Bose–Hubbard model on the anisotropic triangular lattice at fixed chemical potential: moment bootstrap

Each site of the infinite anisotropic triangular lattice (parallel chains, joined by zigzag bonds) holds any number of bosons, n = b†b. A site has 2 chain bonds and 4 zigzag bonds.
H = −Σ_chain (b_i†b_j + h.c.) − 3 Σ_zigzag (b_i†b_j + h.c.) + 5 Σ n_i(n_i − 1).
Bound e, the lowest energy per site over all particle numbers.

Bounds and proved ranges are rounded outwards (lower ends down, upper ends up). Gaps come from the rounded bounds.

For a first lower bound, dropping (b_i − b_j)†(b_i − b_j) ≥ 0 from every bond leaves 5n(n − 1) − 14n on each site. For n = 0, 1, 2, … this convex function starts 0, −14, −18, −12, 4, so e ≥ −18.

Trial states give the upper bounds −11.83 from a mean-field product with ⟨n⟩ = 1.62 and |⟨b⟩| = 1.23; −11.92 from a product of clusters of 4 sites.

The bootstrap works with the moments of a large periodic lattice's ground state, which stays a ground state when averaged over the space group, complex conjugation and the global phase. Let 1 be a neighbour of site 0 across a chain bond and 2 be a neighbour across a zigzag bond, and average over the choices. Then
e = 5⟨b†²b²⟩ − 2⟨b₀†b₁⟩ − 12⟨b₀†b₂⟩.
Minimizing this under constraints that the ground state obeys gives a lower bound. For any operators O, the matrix ⟨O†O′⟩ is positive (positivity), and ⟨[H, O]⟩ = 0 (stationarity). As no O can lower the energy, the matrix G(O, O′) = ½⟨O†[H, O′] + O′†[H, O]⟩ is positive too (stability). For example,
G(b, b) = −10⟨b†²b²⟩ + 2⟨b₀†b₁⟩ + 12⟨b₀†b₂⟩
G(b†, b†) = 20⟨n⟩ + 10⟨b†²b²⟩ − 2⟨b₀†b₁⟩ − 12⟨b₀†b₂⟩
G(n, n) = 2⟨b₀†b₁⟩ + 12⟨b₀†b₂⟩
G(b², b²) = −10⟨b†²b²⟩ − 20⟨b†³b³⟩ + 4⟨b₀†²b₀b₁⟩ + 24⟨b₀†²b₀b₂⟩
G(b†b², b†b²) = −10⟨b†²b²⟩ − 30⟨b†³b³⟩ − 10⟨b†⁴b⁴⟩ + 4⟨b₀†²b₀b₁⟩ + 24⟨b₀†²b₀b₂⟩ + 2⟨b₀†³b₀²b₁⟩ + 12⟨b₀†³b₀²b₂⟩
G(b†², b†²) = 20 + 160⟨n⟩ + 130⟨b†²b²⟩ + 20⟨b†³b³⟩ − 8⟨b₀†b₁⟩ − 48⟨b₀†b₂⟩ − 4⟨b₀†²b₀b₁⟩ − 24⟨b₀†²b₀b₂⟩
G(b, b†b²) = −10⟨b†²b²⟩ − 10⟨b†³b³⟩ + 2⟨b₀†²b₀b₁⟩ + 12⟨b₀†²b₀b₂⟩

The first rung is positivity for the operators 1, b₀², b₀³, and b, b† and n on site 0 and its 6 neighbours. Later rungs add stationarity and stability, which grow with the moments in use, and these groups of operators with their adjoints (not counting any that the first rung has):
hops (12 operators): b_i†b_j, n_j on bonds at site 0
far (24 operators): b within two steps
cubics (62 operators): b_i, n_i b_i, n_i b_j, b_i†b_j² on the hops' bonds
pairs (25 operators): b_i², b_i b_j there
quartics (37 operators): b_i†²b_i², b_i†²b_i b_j, n_i n_j there
integers: ⟨O†(n₀ − m)(n₀ − m − 1)O′⟩ is positive, for m = 0…3 and O of degree 2 or less
Each dual certificate is checked in interval arithmetic. Its residual is controlled by a priori bounds ⟨b†ᵏbᵏ⟩ ≤ 2.4, 3.4, 6.2, 13, … for k = 1, 2, …, which follow from G(bᵏ, bᵏ) ≥ 0.

Each row keeps the earlier constraints. Where there was a choice, the first column shows the gap that each candidate would leave, and the best was taken. Gaps to −11.92 are relative to the size of the best trial state's hopping energy, which is 21.3.
gap if added | added | moments | largest matrix | e ≥ | gap | seconds (other candidates excluded)
– | first rung | 15 | 8 | −18.06 | 29% | 0.03
– | stationarity and stability | 26 | 8 | −18.06 | 29% | 0.03
hops 5.0%, far 29%, cubics 6.9%, pairs 29%, quartics 22%, integers 29% | hops | 154 | 20 | −12.98 | 5.0% | 0.1
far 5.0%, cubics 3.3%, pairs 3.9%, quartics 3.1%, integers 5.0% | quartics | 409 | 57 | −12.58 | 3.1% | 0.5
far 3.1%, cubics 2.8%, pairs 3.1%, integers 3.0% | cubics | 1050 | 57 | −12.52 | 2.8% | 4
far 2.1%, pairs 2.8%, integers 2.8% | far | 1371 | 57 | −12.36 | 2.1% | 7
pairs 2.1%, integers 2.1% | pairs | 1371 | 57 | −12.36 | 2.1% | 7
– | integers | 1371 | 57 | −12.36 | 2.1% | 7
The last rung has 133 stationarity equations. Its gap is 4.0% without stability, 3.3%* without quartics, 3.0% without cubics, 2.8% without hops, 2.8% without far and still 2.1% without any one of stationarity, pairs or integers. An asterisk means that the solver stalled short of the optimum, and the entry is the best that was certified with those constraints or some of them.

Some optimal moments of the first and last rungs follow. They are uncertified, and quantities at an optimum use their unrounded values. Extremizing a moment on the last rung, with the energy held below the best trial state's, proves a range for it. A dash marks a first-rung moment that isn't in e, or a range that wasn't calculated.
moment | first rung | last rung | proved range
⟨n⟩ | 1.90 | 1.65 | 1.55 to 1.71
⟨b†²b²⟩ | 1.71 | 1.89 | 1.68 to 2.06
⟨b₀†b₁⟩ | 1.90 | 1.55 | 1.38 to 1.61
⟨b₀†b₂⟩ | 1.900 | 1.561 | –
⟨n₀n₁⟩ | – | 2.629 | –
⟨b†³b³⟩ | – | 1.490 | –
At the last optimum, G(b, b†b²)² ≤ G(b, b) G(b†b², b†b²) reads 4.16² ≤ 2.89 × 15.5. The density is strictly between 1 and 2, which excludes a Mott insulator of integer filling. Maximizing e under the same constraints, with no trial state, gives e ≤ −1.35. In all, −12.36 ≤ e ≤ −11.92. Fitted to the last rung's moments, the operator A ≈ b₀ + 0.3n₀b₀ − 0.099 Σ_chain b_j − 0.28 Σ_zigzag b_j + 0.0059n₀ Σ_chain b_j + 0.014n₀ Σ_zigzag b_j − 0.016 Σ_chain n_j b_j − 0.025 Σ_zigzag n_j b_j has ⟨A†A⟩ = 0.0012 before rounding, against 1.6 for its first term alone, so its square is a nearly tight constraint.

With stationarity, stability, hops, quartics and cubics added, at other chemical potentials:
coefficient of Σ n | e ≥ | trial state's e | ⟨n⟩
5 | −5.56 | −5.11 | 0.94 to 1.20
5/2 | −8.71 | −8.18 | 1.22 to 1.47
−5/2 | −16.99 | −16.35 | 1.76 to 2.00
−5 | −22.12 | −21.41 | 2.03 to 2.26